Frustrating spins 3/2 on a 7-site fragment of the face-centred cubic lattice

All 7 sites have spin s = 3/2. H = Σ J Sᵢ·Sⱼ over 9 bonds:
J = 4 on 1–3, 5–6, 6–7
J = 3 on 1–2, 2–4, 3–4, 4–6
J = x on 2–3, 5–7
As x rises from 0, bound the first point x* at which the ground state's total spin changes.

Bounds are rounded outwards (lower ones down, upper ones up), and the intercepts and slopes of the states' lines are rounded up. Percentages come from the printed bounds.

Write H = A + xB. For x ≤ 0, Lieb–Mattis applies to the sublattices {1,4,5,7} and {2,3,6}, of spins 4×3/2 = 6 and 3×3/2 = 9/2, so S = 3/2. Let E be the lowest energy with S = 3/2, and F that of the other 10 sectors. Certified diagonalization (0.2 s) gives, at x = 0:
S | multiplets | energy ≥ | slope ⟨B⟩ ≤
1/2 | 210 | −61.233 | 1.493
3/2 | 364 | −67.178 | 4.493
5/2 | 426 | −64.184 | 4.488
7/2 | 400 | −58.742 | 4.479
9/2 | 315 | −50.426 | 4.468
The 6 sectors left out have energy ≥ −39.241.

Split B into solvable pieces:
  S₂·S₃ ≥ −(3/2)×(3/2 + 1) = −3.75
  S₅·S₇ ≥ −(3/2)×(3/2 + 1) = −3.75
So B ≥ −3.75 − 3.75 = −7.5. By Weyl, F ≥ −64.184 − 7.5x while E's state at x = 0 gives E ≤ −67.177 + 4.493x, so x* ≥ 2.993/11.993 ≥ 0.249.

E and F are concave, so they lie above their chords and below their states' lines ⟨A⟩ + x⟨B⟩. The spin holds while one of E's lines is under F's chords, and has changed once one of F's lines is under E's chords. A coarse scan first finds the spin changed at x = 3, so start there.
x = 3: E ≥ −54.548 with line −56.766 + 0.74x, and F ≥ −56.782 (S = 1/2) with line −61.173 + 1.465x.
  −67.177 + 4.493x minus F's chord is −2.993 at 0 and 3.084 at 3, so x* ≥ 3×2.993/6.077 ≥ 1.47.
  −61.173 + 1.465x minus E's chord is 6.005 at 0 and −2.23 at 3, so x* ≤ 3×6.005/8.235 ≤ 2.19.
x = 2: E ≥ −58.202 with line −67.164 + 4.482x, and F ≥ −58.256 (S = 1/2) with line −61.219 + 1.482x.
  −67.164 + 4.482x minus F's chord is −2.98 at 0 and 0.056 at 2, so x* ≥ 2×2.98/3.036 ≥ 1.963.
  −61.219 + 1.482x minus E's chord is 5.959 at 0 and −0.053 at 2, so x* ≤ 2×5.959/6.012 ≤ 1.983.
x = 1.97: E ≥ −58.336 with line −67.1646 + 4.4816x, and F ≥ −58.3002 (S = 1/2) with line −61.22 + 1.4822x.
  [0, 1.97] is safe: at worst, at 1.97, −58.335 < −58.301.
  −67.1646 + 4.4816x minus F's chord is −0.035648 at 1.97 and 0.0546 at 2, so x* ≥ 1.97 + 0.03×0.035648/0.090248 ≥ 1.9818.
  −61.22 + 1.4822x minus E's chord is 0.035934 at 1.97 and −0.0536 at 2, so x* ≤ 1.97 + 0.03×0.035934/0.089534 ≤ 1.9821.

So 1.9818 ≤ x* ≤ 1.9821. The width is 0.015% of the lower end, and Weyl's bound reached 13% of that end. To first order in x, S = 1/2 would cross at (−61.233 + 67.178)/(4.493 − 1.493) ≈ 1.98. Classical spins start to cant near 2.00. Further diagonalization finds a ground state with S = 1/2 at x = 1.99, 3, 4.5, 6 and 9; S = 3/2 at x = 15 and 30.